Stability against breakup of charges (−4, +3, −2, +3) of masses (10, 2, 2, 1)

Four point charges move in continuous three-dimensional space, with H = Σ pᵢ²/2mᵢ + Σᵢ<ⱼ qᵢqⱼ/rᵢⱼ and ħ = 1. Particles 1 to 4 have charges −4, +3, −2, +3 and masses 10, 2, 2, 1. E is the bottom of the spectrum, at zero total momentum. Labels such as 12 name groups of particles. Is there a bound state, and by how much?

All bounds are rounded outwards (lower ones down, upper ones up). Percentages come from the printed numbers and, except the first trial function's, are rounded down.

By the HVZ theorem the continuum starts at the lowest breakup into two fragments. A trial energy proves binding only against lower bounds on those. A fragment with no attraction counts as 0, and a pair with attraction −g/r and ν = 1/mᵢ + 1/mⱼ has −g²/(2ν). Triples are bounded below by a verified local energy (Barta) or by their pairs. Upper bounds come from Gaussians or from their own breakups. Rounded outwards:
12: g = 12, ν = 0.6, energy −120
14: g = 12, ν = 1.1, energy [−65.455, −65.454]
23: g = 6, ν = 1, energy −18
34: g = 6, ν = 1.5, energy −12
123: [−120.157, −120.000], not shown to be below its pair 12
124: [−126.520, −126.141], at least 5.1% below its pair 12
134: [−65.557, −65.454], not shown to be below its pair 14
234: [−18.027, −18.000], not shown to be below its pair 23

The breakups are:
fragments | their charges | energy
12 + 34 | −1, +1 | −132
124 + 3 | +2, −2 | [−126.520, −126.141]
123 + 4 | −3, +3 | [−120.157, −120.000]
14 + 23 | −1, +1 | [−83.455, −83.454]
134 + 2 | −3, +3 | [−65.557, −65.454]
234 + 1 | +4, −4 | [−18.027, −18.000]
13 + 24 | −6, +6 | 0
The lowest is 12 + 34. If the lowest breakup has oppositely charged fragments, their 1/r tail binds them. Here every breakup is of that type. So the system is bound whatever a trial function gives.

A first trial function is exp(−Σ aᵢⱼrᵢⱼ²), with a₁₂ = 110, a₁₄ = 0.64, a₂₃ = 0.40, a₃₄ = 4.2 and the rest zero. Its kinetic energy is (3/2)Σaν ≈ (3/2)(110 × 0.6 + 0.64 × 1.1 + 0.40 × 1 + 4.2 × 1.5) ≈ 110.1. Each ⟨1/r⟩ is √(8/(πΩ)), where Ω is the pair's resistance in a network of conductances aᵢⱼ: Ω₁₂ = 0.009072, Ω₁₃ = 1.048, Ω₁₄ = 0.9960, Ω₂₃ = 1.050, Ω₂₄ = 0.9985, Ω₃₄ = 0.2249. The potential energy is −12 × 16.75 + 8 × 1.559 − 12 × 1.599 − 6 × 1.557 + 9 × 1.597 − 6 × 3.365 ≈ −222.9. The total, about −112.8, is 15% short of −132.000.

Sums of such Gaussians, with every aᵢⱼ locally optimized as a random search adds terms, under a growing cap on their widths, give in ball arithmetic the upper bounds U. Margins are relative, and rounded down.
Gaussians | U | margin below −132.000 | seconds
1 | −112.9 | −14.5% | 0.04
3 | −130.3 | −1.29% | 0.09
8 | −133.1 | 0.833% | 0.3
20 | −134.614 | 1.98% | 0.9
60 | −135.001 | 2.27% | 2.5
200 | −135.043 | 2.30% | 11

U first passes −132.000 with eight Gaussians. The system is bound, by at least 3.04. A separate splitting of H into triples gives E ≥ −138.93, so the binding energy is at most 6.93.

In the last trial state (⟨1/r⟩ is rounded so as to raise the energy, and ⟨r⟩ is uncertified):
pairs | qᵢqⱼ | ⟨1/r⟩ | ⟨r⟩ | ⟨r⟩ of the pair alone
12 | −12 | 19.477 | 0.0780 | 0.0750
13 | +8 | 2.8218 | 0.460 | –
14 | −12 | 4.4624 | 0.370 | 0.138
23 | −6 | 2.8636 | 0.464 | 0.250
24 | +9 | 3.8797 | 0.383 | –
34 | −6 | 3.8523 | 0.384 | 0.375